Ground state of a quantum graph with one independent loop and five Dirichlet ends

The wires are AB, AC, CD, CF, EG, EH, EJ, GI, IJ, AO, EO, FO, FO of length 1; CE, IL, JK, GO of length 3. On each, the Hamiltonian is −d²/dx². At an end marked O, ψ = 0. At the vertices A to L, ψ is continuous and its outgoing slopes add up to zero. Bound the lowest level λ₁.

Bounds are rounded outwards (lower ones down, upper ones up), and the tabulated energies are rounded up. Gaps come from the printed bounds.

The total length is 25, and cutting AB, CD, EH, IL or JK would isolate a part from O, so rearrangement onto an interval with one free end gives λ₁ ≥ π²/2500 ≥ 0.00394.

The torsion function w solves −w″ = 1. Its vertex values, named after the vertices, obey Σ(own − neighbour's)/ℓ = Σℓ/2, summed over a vertex's wires, of lengths ℓ:

6A − 2B − 2C = 3
−2A + 2B = 1
−3A + 10C − 3D − E − 3F = 9
−2C + 2D = 1
−2C + 26E − 6G − 6H − 6J = 21
−2C + 6F = 3
−6E + 14G − 6I = 15
−2E + 2H = 1
−6G + 14I − 6J − 2L = 15
−6E − 6I + 14J − 2K = 15
−2J + 2K = 9
−2I + 2L = 9

So (A, B, C, D, E, F, G, H, I, J, K, L) = (764, 867, 1116, 1219, 1932, 475, 2349, 2035, 3034, 2895, 3822, 3961)/206.

wire | ℓ | w, with x from the first end | maximum | ∫w | ∫w²
AB | 1 | 382/103 + x − x²/2 | 4.209 at B | 4.042 | 16.36
AC | 1 | 382/103 + 455x/206 − x²/2 | 5.417 at C | 4.646 | 21.83
CD | 1 | 558/103 + x − x²/2 | 5.917 at D | 5.751 | 33.09
CE | 3 | 558/103 + 581x/206 − x²/2 | 9.395 at x = 581/206 | 24.444 | 203.43
CF | 1 | 558/103 − 269x/103 − x²/2 | 5.417 at C | 3.945 | 16.37
EG | 1 | 966/103 + 260x/103 − x²/2 | 11.40 at G | 10.474 | 110.05
EH | 1 | 966/103 + x − x²/2 | 9.879 at H | 9.712 | 94.34
EJ | 1 | 966/103 + 533x/103 − x²/2 | 14.05 at J | 11.799 | 141.05
GI | 1 | 2349/206 + 394x/103 − x²/2 | 14.73 at I | 13.149 | 173.82
IJ | 1 | 1517/103 − 18x/103 − x²/2 | 14.73 at I | 14.474 | 209.54
IL | 3 | 1517/103 + 3x − x²/2 | 19.23 at L | 53.184 | 948.26
JK | 3 | 2895/206 + 3x − x²/2 | 18.55 at K | 51.160 | 877.86
AO | 1 | 382/103 − 661x/206 − x²/2 | 3.709 at A | 1.938 | 4.90
EO | 1 | 966/103 − 1829x/206 − x²/2 | 9.379 at E | 4.773 | 30.11
FO | 1 | 475/206 − 186x/103 − x²/2 | 2.306 at F | 1.236 | 1.97
FO | 1 | 475/206 − 186x/103 − x²/2 | 2.306 at F | 1.236 | 1.97
GO | 3 | 2349/206 − 237x/103 − x²/2 | 11.40 at G | 19.354 | 157.71

For a positive function, the least value of −w″/w is a lower bound (Barta), so λ₁ ≥ 1/max w ≥ 0.05200. As a trial state, w gives λ₁ ≤ ∫w/∫w² ≈ 235.32/3042.7, at most 0.07734.

A bound on λ₂ comes from the trace of the Green function. Between vertices it is the inverse R of the conductance matrix, and 618R has the lower triangle

A: 417
B: 417 1035
C: 216 216 432
D: 216 216 432 1050
E: 45 45 90 90 405
F: 72 72 144 144 30 254
G: 36 36 72 72 324 24 630
H: 45 45 90 90 405 30 324 1023
I: 39 39 78 78 351 26 528 351 881
J: 42 42 84 84 378 28 426 378 616 806
K: 42 42 84 84 378 28 426 378 616 806 2660
L: 39 39 78 78 351 26 528 351 881 616 616 2735

Setting ψ = 0 at all vertices lowers no level, and reduces Σ1/λₙ by T = Σℓ(Rᵤᵤ + Rᵤᵥ + Rᵥᵥ)/3 = (1869 + 1065 + 1914 + 2781 + 830 + 1359 + 1833 + 1589 + 2039 + 2303 + 13491 + 12816 + 417 + 405 + 254 + 254 + 1890)/1854 = 15703/618. It leaves the lowest levels π²/9 and π²/9. So 1/λ₁ ≤ T + 9/π², or λ₁ ≥ 0.03799, and 1/λ₂ ≤ T + 18/π² − 1/0.07734, or λ₂ ≥ 0.0699. That fails to clear 0.07734.

Grounding one more vertex (ψ = 0 there) gives a lowest level of at most λ₂. The new torsion function peaks at 18.88 for A, 19.07 for B, 73/4 for C, 18.79 for D, 111/10 for E, 18.99 for F, 10.84 for G, 491/31 for H, 8.255 for I, 8.488 for J, 14.93 for K and 14.22 for L. With I grounded it has A = 2693/881, B = 6267/1762, C = 3624/881, D = 8129/1762, E = 3093/881, F = 3297/1762, G = 4539/1762, H = 7067/1762, J = 6617/1762, K = 7273/881, L = 9/2 and peaks at K, so Barta gives λ₂ ≥ 0.121.

The energy of w is 235.32/3042.7 ≈ 0.07734, and its variance is 25/3042.7 − 0.07734² ≈ 0.002235. Temple's bound is 0.07734 − 0.002235/(0.121 − 0.07734), so λ₁ ≥ 0.02614, no better than Barta's 0.05200. Each further step solves −v″ = w and replaces w by v. The table gives its energy and variance, and Temple's bound both with λ₂ ≥ 0.121 and with λ₂ ≥ 0.214, which an exact count of levels proves.

step | upper | variance | lower, with 0.121 | with 0.214 | smaller gap/upper | time so far
1 | 0.07734 | 0.002235 | 0.02614 | 0.06098 | 21% | <1 ms
2 | 0.071948 | 7.08×10⁻⁵ | 0.07050 | 0.07144 | 0.71% | 2 ms
3 | 0.0716664 | 3.82×10⁻⁶ | 0.071588 | 0.071639 | 0.038% | 5 ms
4 | 0.0716509 | 2.1×10⁻⁷ | 0.0716466 | 0.0716494 | 0.0021% | 7 ms